Ground state of 21 particles with the logarithmic repulsion −ln r in a 2D harmonic trap

21 identical classical particles move in 2 dimensions, each with the energy U = ρ²/2 at distance ρ from the centre. Each of the 210 pairs adds v = −ln r, with r the straight-line distance. Enclose the lowest energy E₀ over all configurations.

Bounds, including the cost of any other n, are rounded outwards (lower ones down, upper ones up). Gaps come from the printed bounds.

The tangent in r² at r = 4.59 gives v ≥ −1.0239 − 0.023733r² (rounded outwards). As Σ_pairs r² ≤ 21 Σρ², each particle is left with U − 0.498393ρ² ≥ 0, and E₀ ≥ −215.1. A regular 21-gon at ρ = 3.16 has the distances 0.942, 1.863, 2.742, 3.56, 4.299, 4.941, 5.473, 5.883, 6.162, 6.302. Unrounded, they give v = 0.059806, −0.62211, −1.0087, −1.2698, −1.4583, −1.5976, −1.6999, −1.7721, −1.8183, −1.8409, with U = 4.9928, so E₀ ≤ −168.73.

The best of 600 numerical descents (one mirror line), with its particles grouped by ρ, and with distances and energies from the unrounded positions:
particles | ρ | azimuths φ (°) | nearest r | ΣU | Σv within
1 | 0.001 | 0 | 1.999 | 9×10⁻⁷ | 0
7 | 2 to 2.01 | 26 77 129 180 231 283 334 | 1.73 to 1.74 | 14.0347 | −21.3926
13 | 3.69 to 3.79 | 0 28 55 83 110 139 166 194 221 250 277 305 332 | 1.77 to 1.79 | 90.9653 | −119.5844
Pairs between rows add −4.8607 (1 with 2), −17.1503 (1 with 3), −120.0621 (2 with 3). The total, verified and rounded up, gives E₀ ≤ −178.050.

Let K(x, x′) = Σ_m K_m(ρ, ρ′) cos m(φ − φ′). If each K_m is a positive semidefinite form in a few functions of ρ, then Σ_ij K, with i = j included, is a sum of squares. Subtracting it and sharing the one-body terms among the pairs gives E₀ ≥ 210 min [v − 2K(x, x′) + W(x) + W(x′)] with W = [U − K(x, x)]/20. With functions adapted to the trial configuration above, a semidefinite program picks K at sampled positions, and the minimum is then bounded rigorously on small cells, and far out by the growth of U. Its dual, the relaxed optimum, is a pair distribution that no configuration need have. The table gives its (uncertified) particle count and mean ρ in zones cut midway between the rows above. Gaps are relative to 21a|v′(a)| = 21.0, with a = 1.77 the median nearest distance.
functions for m = 0, 1, … | relaxed optimum | lower bound | gap | seconds
3 2 1 1 1 | 0.88 at 0.29, 9.05 at 2.16, 11.07 at 3.81 | −184.24 | 29% | 4.1
4 3 2 2 1 1 1 | 0.88 at 0.45, 5.14 at 1.88, 14.98 at 3.49 | −179.78 | 8.2% | 4.5
6 4 4 3 3 2 2 1 1 1 1 | 1.15 at 0.43, 6.57 at 2, 13.28 at 3.69 | −178.232 | 0.87% | 7.3
8 6 6 5 5 4 4 3 3 2 2 2 1 1 1 | 1 at ≈0, 6.94 at 2, 13.06 at 3.74 | −178.073 | 0.11% | 9.2
10 8 8 7 7 6 6 6 5 5 4 4 3 3 3 2 2 2 1 1 1 | 1 at ≈0, 6.98 at 2, 13.02 at 3.74 | −178.068 | 0.086% | 11

A harmonic costs nothing on a thin ring where its own sum vanishes. On the trial's largest row, the unrounded angles give Σ_ij cos m(φ − φ′) = 0.0003, 6×10⁻⁸, 0, 7×10⁻⁹, 2×10⁻⁵, 0.03, 0.03, 1×10⁻⁵, 4×10⁻⁹, 5×10⁻⁹, 7×10⁻⁶, 0.04, 168.67, 0.06 for m = 1 to 14. Most of the best kernel's gap of 0.018 is lost in passing from sampled positions to whole cells.

The number n of particles with ρ < 1 is 1 in the trial and 1 in the best kernel's relaxed optimum. Once n is fixed, pairs with two, one or no particles there can have separate minima. For n = 1 a new kernel gives 20 × (−0.847997) + 190 × (−0.847934) ≥ −178.068. One more kernel is made for n = 0 and one for n = 2 to 21 together (38 s in all), and each n takes the best bound from any kernel, the earlier ones included:
n | E, at least
0 | −177.958
1 | −178.068
2 | −177.996
3 | −177.908
4 to 21 | −177.818
Every ground state thus has n = 1, and any other n costs at least 0.054 more. In all, −178.068 ≤ E₀ ≤ −178.050, a gap of 0.086% against the tangent's 176%.